Exact dimer ground states of a spin-½ chain with two dimers per cell

Each cell n ∈ ℤ has spins aₙ, bₙ, cₙ and dₙ of length ½ (ħ = 1), in that order. With Tₙ = aₙ + bₙ and Uₙ = cₙ + dₙ,

H = D + λV, D = Σₙ [0.5 Tₙ² + 0.5 Uₙ²], V = Σₙ [aₙ·Uₙ + aₙ₊₁·Uₙ + 2 bₙ₊₁·Uₙ].

Singlets on these dimers have energy 0. Bracket the range −λ₋ ≤ λ ≤ λ₊ in which no state is lower.

Bounds are rounded outwards (lower ones down, upper ones up). Percentages come from the printed bounds.

If C is a spin, or a sum of spins, outside a dimer of total spin T, and has length at most ℓ, then −r T²/2 ≤ C·T ≤ ℓ T²/2, with r = 1 for ℓ = ½ and ℓ + 1 otherwise, the triplet being the worst case. H ≥ 0 as long as each dimer's term in D pays for its terms in λV.

For λ > 0, the terms of V, grouped by dimer, obey (aₙ + aₙ₊₁ + bₙ₊₁)·Uₙ + bₙ₊₁·Uₙ ≥ −(5/2 + 1) Uₙ²/2, so λ₊ ≥ 2/7. H is also the sum of the translates of

0.175 T₂² + 0.325 T₃² + 0.15 U₁² + 0.35 U₂² + λ[a₂·U₂ + 0.35 a₂·U₁ + 0.65 a₃·U₂ + 0.75 b₂·U₁ + 1.25 b₃·U₂],

which on c₁…b₃ first turns negative at |λ| = 0.5641 for total spin 0, 0.5725 for 1, 0.8970 for 2 and 3.3802 for 3 (and no sooner for any other), so λ₊ ≥ 0.564.

Any state with ⟨λV⟩ < 0 wins once |λ| > ⟨D⟩/|⟨V⟩|. Trial states that gained little or nothing are left out. As a product state that repeats every cell, couple a₁ with c₁ to a singlet, so that ⟨a₁·c₁⟩ = −3/4; likewise d₁ with b₂. Per cell this has ⟨D⟩ = 3/2 and ⟨V⟩ = −9/4, so λ₊ ≤ 2/3. The best state of a finite run, with singlets elsewhere, gives λ₊ ≤ 0.6260 on a₁…b₂ (total spin 0) and 0.6145 on a₁…b₃ (0). Matrix-product states of bond dimension χ give λ₊ ≤ 1.7806/3.0751 ≤ 0.5791 (χ = 4) and 1.7340/3.0346 ≤ 0.5715 (χ = 8). Sharing each term among its copies in a cluster, equally or optimally, gives these lower bounds on λ₊:

best cluster tried of each length | equal shares | optimized | short of 0.5715 by | time
a₁…b₂ | 0.463 | 0.5631 | 1.5% | 0.04 s
a₁…c₂ | 0.463 | 0.5631 | 1.5% | 0.04 s
c₁…b₃ | 0.537 | 0.5641 | 1.3% | 0.06 s
b₁…b₃ | 0.537 | 0.5641 | 1.3% | 0.08 s
a₁…b₃ | 0.512 | 0.5696 | 0.33% | 0.2 s
a₁…c₃ | 0.512 | 0.5696 | 0.33% | 0.8 s
c₁…b₄ | 0.556 | 0.5699 | 0.28% | 5 s

So 0.5699 ≤ λ₊ ≤ 0.5715. The lower bound comes from the row c₁…b₄, and the upper from the state with χ = 8, by separate certificates that are not printed.

For λ < 0, the terms of −V, grouped by dimer, obey −(aₙ + aₙ₊₁ + bₙ₊₁)·Uₙ − bₙ₊₁·Uₙ ≥ −(3/2 + 1/2) Uₙ²/2, so λ₋ ≥ 1/2. H is also the sum of the translates of

0.5 T₂² + 0.25 U₁² + 0.25 U₂² + λ[a₂·U₂ + a₂·U₁ + 2 b₂·U₁],

which on c₁…d₂ first turns negative at |λ| = 1.6180 for total spin 0, 1.3033 for 1, 1.0000 for 2 and 1.0000 for 3, so λ₋ ≥ 1.

As a product state that repeats every cell, point a₁, b₁, c₁, d₁ up. Per cell this has ⟨D⟩ = 2 and ⟨V⟩ = 2, so λ₋ ≤ 1. So λ₋ = 1 exactly.